Proving the ground-state spin of ions of spin 1/2 and 1 joined by a ligand at 90° as the hopping varies

The cluster has five orbitals and seven electrons, with model parameters in eV:
- ion A: orbital d₁ at ε = −1; U = 4
- ligand L: orbitals x and y at ε = −6; U = 4, J = 1.2
- ion B: orbitals d₁ and d₂ at ε = −3.8; U = 4, J = 0.6
Each atom has Σ εᵢnᵢ + U Σ nᵢ↑nᵢ↓, plus Kanamori's (U − 5J/2)nᵢnⱼ − 2J Sᵢ·Sⱼ + J(c†ᵢ↑c†ᵢ↓cⱼ↓cⱼ↑ + h.c.) for each pair of its orbitals. The hopping −t Σσ (c†ᵢσ cⱼσ + h.c.) has t = 1.06 for A(d₁)–L(x), A(d₁)–L(y) and B(d₁)–L(y); t = −1.06 for B(d₁)–L(x).

Let H(λ) be this Hamiltonian with every hopping multiplied by λ. E(S) is the finite model's lowest energy with seven electrons and total spin S. Which spin is lowest at each point of 1 ≤ λ ≤ 2?

Lower bounds are rounded down, intervals where the spin is proved are rounded inwards, and those that contain a crossing outwards. Percentages come from the printed intervals.

Values on a grid prove nothing in between, but each E is a minimum of functions linear in λ, and so is concave. It therefore lies above the chord through any two lower bounds, between their points, and below the straight line ⟨H(λ)⟩ of any one trial state, whose slope is that state's hopping energy per unit λ. The lower bounds below come from verified Cholesky factorizations (the numbers of multiplets are 40 for S = 1/2 and 10 for S = 3/2; 0.07 s in all), and the lines from the lowest state at each point, rounded upwards.

λ | E(1/2) ≥ | line above E(1/2) | E(3/2) ≥ | line above E(3/2)
1 | −19.6077 | −17.5717 − 2.0359λ | −19.6333 | −17.5335 − 2.0996λ
1.4 | −20.4887 | −17.2096 − 2.3421λ | −20.5426 | −17.1588 − 2.4169λ
1.5 | −20.7474 | −15.3221 − 3.6167λ | −20.7871 | −17.079 − 2.472λ
1.535 | −20.8744 | −15.2888 − 3.6387λ | −20.8740 | −17.0523 − 2.4896λ
2 | −22.6224 | −14.8998 − 3.8612λ | −22.0755 | −16.7518 − 2.6618λ

The lines above E(1/2) from λ = 1.535 and 2 meet at λ ≈ 1.74831, at a height of −21.6504. The rival chord, under E(3/2), is at −21.4252 there and clears both ends too, so S = 1/2 on that whole interval. Between λ = 2 and 1.535, the chord under E(3/2) minus the line −14.8998 − 3.8612λ above E(1/2) goes from 0.5467 to −0.047258, which gives S = 1/2 from 2 down to 1.572. The points were chosen one at a time, each near the middle of a long stretch that was still open. Using every interval's chords and the lines from its two ends, they decide this much:

point added | proved | share of the range left open
1 and 2 | S = 3/2 on (1, 1.02); S = 1/2 on (1.62, 2) | 60%
1.4 | S = 3/2 on (1, 1.44); S = 1/2 on (1.59, 2) | 15%
1.5 | S = 3/2 on (1, 1.5309); S = 1/2 on (1.5385, 2) | 0.76%
1.535 | S = 3/2 on (1, 1.5345); S = 1/2 on (1.53483, 2) | 0.033%

The quartet and the doublet cross somewhere in 1.53450 ≤ λ ≤ 1.53483. At λ = 1.535 their lines' slopes are −2.4896 and −3.6387, so raising λ favours the doublet.